Quantum bond vibrations in the dication of fulvalene, C₁₀H₈²⁺

In a Su–Schrieffer–Heeger model without Coulomb terms, 8 π electrons in all, each of spin ½, move on 10 carbon atoms, bonded along 1–2–3–4–5–6–7–8–9–10–6, 1–5. The one-electron matrix h has −t on each of the 11 bonds, and each t is the coordinate of its own untruncated oscillator, with the potential (t − 1)²/κ and the quantum ω. In units of an unstrained bond's hopping, κ = 0.6 and ω = 0.2. Enclose the ground energy E, counted from the free oscillators' zero-point energy.

Bounds are rounded outwards (lower ones down, upper ones up), and both terms of a bond's energy are rounded so as to lower it. The tables' gaps come from the printed numbers.

At t = 1, det(x + h) = (x − 1)(x² + x − 1)²(x² − x − 3)(x³ − 4x + 1). The occupied Hückel levels are −2.303, −1.861, −1.000, −0.618, which before rounding give −11.563. A Lewis structure that doubles 1–2, 3–4, 5–6, 7–8, at t = 1.6, gives E ≤ −4·2.6 = −10.4.

At any geometry the electrons' energy is at least −tr|X| − 2μ, with X = h − μ, and tr|X| ≤ tr(A + XA⁻¹X)/2 for every matrix A > 0. That is quadratic in the t's, so H lies above a set of softened harmonic oscillators. For μ = 0 and a diagonal A, each atom adds −A/2. A bond gains −ct², with c the mean of 1/A on its two atoms, and its ground energy is −c/(1 − κc) + (ω/2)(√(1 − κc) − 1).
A = 2.1, as in McClelland's bound, gives E ≥ −10·1.05 − 11(0.6667 + 0.0155) = −18.0042. Better, take A = 2 on the eight atoms with two bonds and 2.4 on the two atoms with three bonds:
six bonds of type 2–2: c = 1/2, 1 − κc = 7/10, energy −0.7143 − 0.0164
four bonds of type 2–3: c = 11/24, 1 − κc = 29/40, energy −0.6322 − 0.0149
one bond of type 3–3: c = 5/12, 1 − κc = 3/4, energy −0.5556 − 0.0134
So E ≥ −(8·2 + 2·2.4)/2 − 6·0.7307 − 4·0.6471 − 1·0.569 = −17.9416.

From above, relaxing the bonds to t = 1 + κp, with p the bond order, moves the levels to −3.02, −2.44, −1.38, −1.04, at an elastic cost of 2.130. From the unrounded levels, that determinant gives E ≤ −13.639, and mixing in states with one phonon and one electron–hole pair gives E ≤ −13.728 (20 ms). The unrounded levels' HOMO–LUMO gap goes from 0 to 0.368. The tables give upper minus lower bound relative to the upper bound's gain over Hückel, here 2.165. The choice A = |X|, with μ at the Fermi level, makes the inequality exact at one geometry. At the relaxed one its diagonal is 1.49, 1.74, 1.74, 1.49, 2.11, 2.03, 1.70, 1.75, 1.75, 1.70. The first two rows are worked above, and the last bound is a separate certificate with a full matrix A.
A | E ≥ | gap
a number | −18.0042 | 198%
by number of bonds | −17.9416 | 195%
|X| with every t ≈ 1.31 | no bound: A is singular | undefined
|X| at the relaxed geometry | no bound: the oscillators are unstable | undefined
optimized (10 ms) | −14.312 | 27%

The optimized A leaves frequencies of 0.33, 0.33, 0.37, 0.37, 0.61, 0.61, 0.70, 0.74, 0.76, 0.82, 0.83 times ω. Against the determinant it loses 0.673, 33% of that in the potential's minimum and 67% in zero-point energy, while the phonon admixture gains 0.089. Uncertified:
bonds | relaxed t | mean t in the lower bound
1–2, 3–4 | 1.20 | 1.35
1–5, 4–5 | 1.25 | 1.24
2–3 | 1.47 | 1.33
5–6 | 1.42 | 1.38
6–7, 6–10 | 1.21 | 1.24
7–8, 9–10 | 1.52 | 1.35
8–9 | 1.19 | 1.33

one change | range of relaxed t | E ≥, relaxed A | E ≥, optimized A | E ≤ | gap
ω = 0.03 | as above | unstable | −13.877 | −13.655 | 11%
ω = 0.3 | as above | unstable | −14.526 | −13.763 | 35%
ω = 0.5 | as above | unstable | −14.904 | −13.822 | 48%
ω = 1 | as above | unstable | −15.696 | −13.931 | 75%
κ = 0.1 | 1.04 to 1.08 | unstable | −12.136 | −11.921 | 60%
κ = 0.2 | 1.07 to 1.17 | unstable | −12.593 | −12.279 | 44%
κ = 0.3 | 1.10 to 1.25 | unstable | −13.032 | −12.639 | 37%
κ = 1.2 | 1.28 to 2.09 | unstable | −16.867 | −15.945 | 21%
κ = 1.5 | 1.31 to 2.38 | unstable | −18.166 | −17.070 | 20%